A particle in an octomino

· A · ·
· B C ·
D E F G
· H · ·

A to H are unit squares. Bound the lowest eigenvalue λ of the continuum −∇² in the lettered region, with ψ = 0 on its walls. How is the kinetic energy shared between the directions?

Bounds, including the ranges in percent, are rounded outwards (lower ones down, upper ones up). Gaps and those ranges come from the printed bounds.

Enlarging the region lowers λ, so the enclosing 4×4 box gives λ ≥ π²(1/16 + 1/16) ≥ 1.233. Rounding it into a disc of the same area 8 also lowers it (Faber–Krahn), so λ ≥ 2.4048²π/8 ≥ 2.271. Along a wall-to-wall chord of length ℓ, the kinetic energy is at least π²/ℓ² per unit probability. Summed over the axis-parallel chords through a point, 1/ℓ² is 1/16 + 1/16 = 1/8 in E; 1/16 + 1/4 = 5/16 in B and F; 1/4 + 1/4 = 1/2 in C; 1/16 + 1 = 17/16 in A, D, G and H. So λ ≥ π²/8 ≥ 1.233.

The inscribed 2×2 rectangle BCEF gives λ ≤ π²/2 ≤ 4.935. A better trial state mixes the normalized ground states of three rectangles, each extended by zero: u₁ on BCEF (2×2, level 4.935), u₂ on ABEH (1×4, level 10.49) and u₃ on DEFG (4×1, level 10.49). Where they overlap, (∫uᵢuⱼ, ∫∇uᵢ·∇uⱼ) is (0.509, 1.58) for u₁u₂ and u₁u₃; (0.335, 0.415) for u₂u₃. These are rounded to the safe side, and ψ = 5u₁ + u₂ + u₃ has ∫ψ² ≥ 37.85 and ∫|∇ψ|² ≤ 176.785, so λ ≤ 4.671.

Hersch's method gives each shared edge its own number p, and adds p∫ψ² over that edge to the energy on one side and −p∫ψ² on the other, which changes nothing in total. Each square then separates into intervals with these Robin coefficients at their ends (∞ at walls), and λ is at least the lowest square's level. The table gives each interval's two coefficients and its ground state, with rounded constants and coordinates measured within the square, and adds up the exact levels, each rounded down.

square | x ends: ground state | y ends: ground state | level ≥
A | (∞, ∞): sin(πx) | (−2.5, ∞): sinh(2.46(1−y)) | 9.86 − 6.08 = 3.78
B | (∞, 0.3): sin(1.74x) | (−0.4, 2.5): sin(0.797(1−y) + 0.31) | 3.03 + 0.63 = 3.66
C | (−0.3, ∞): sin(1.35(1−x)) | (−0.3, ∞): sin(1.35(1−y)) | 1.82 + 1.82 = 3.64
D | (∞, −2.5): sinh(2.46x) | (∞, ∞): sin(πy) | −6.08 + 9.86 = 3.78
E | (2.5, 0.4): sin(1.36x + 0.50) | (2.5, 0.4): sin(1.36y + 0.50) | 1.84 + 1.84 = 3.68
F | (−0.4, 2.5): sin(0.797(1−x) + 0.31) | (∞, 0.3): sin(1.74y) | 0.63 + 3.03 = 3.66
G | (−2.5, ∞): sinh(2.46(1−x)) | (∞, ∞): sin(πy) | −6.08 + 9.86 = 3.78
H | (∞, ∞): sin(πx) | (∞, −2.5): sinh(2.46y) | 9.86 − 6.08 = 3.78

Hence λ ≥ 3.64, set by C. Subdividing tightens this. Each row below uses the optimal p on its grid for the lower bound, and Rayleigh–Ritz with piecewise biquadratic functions for the upper one. Graded parts grow as 1:3:5:… from both ends.

parts per side | numbers p | functions | lower | upper | gap/upper | time
1 | 8 | 17 | 3.68 | 4.14 | 11% | 6 ms
2 equal | 48 | 97 | 3.78 | 4.08 | 7.4% | 10 ms
4 equal | 224 | 449 | 3.90 | 4.05 | 3.7% | 30 ms
8 equal | 960 | 1921 | 3.972 | 4.038 | 1.6% | 90 ms
8 graded | 960 | 1921 | 4.001 | 4.032 | 0.77% | 80 ms
16 graded | 3968 | 7937 | 4.0215 | 4.0304 | 0.22% | 0.4 s

The certificate's 3.64 closes 78% of the gap between Faber–Krahn's 2.271 and the upper bound 4.0304.

Let T be the ground state's kinetic energy along the x axis. Multiplying that term by t is the same as dividing lengths along the axis by √t, and the new level is at most 4.0304 + (t − 1)T.

t | lower | upper | hence
0.25 | 2.0755 | 2.0839 | T ≤ 2.61
0.64 | 3.231 | 3.244 | T ≤ 2.23
0.81 | 3.619 | 3.633 | T ≤ 2.17
1.21 | 4.422 | 4.439 | T ≥ 1.86
1.44 | 4.838 | 4.857 | T ≥ 1.83
4 | 8.302 | 8.336 | T ≥ 1.42

With 4.0215 ≤ λ ≤ 4.0304, T is 46% to 54% of λ along x (the best trial state has 50.0%).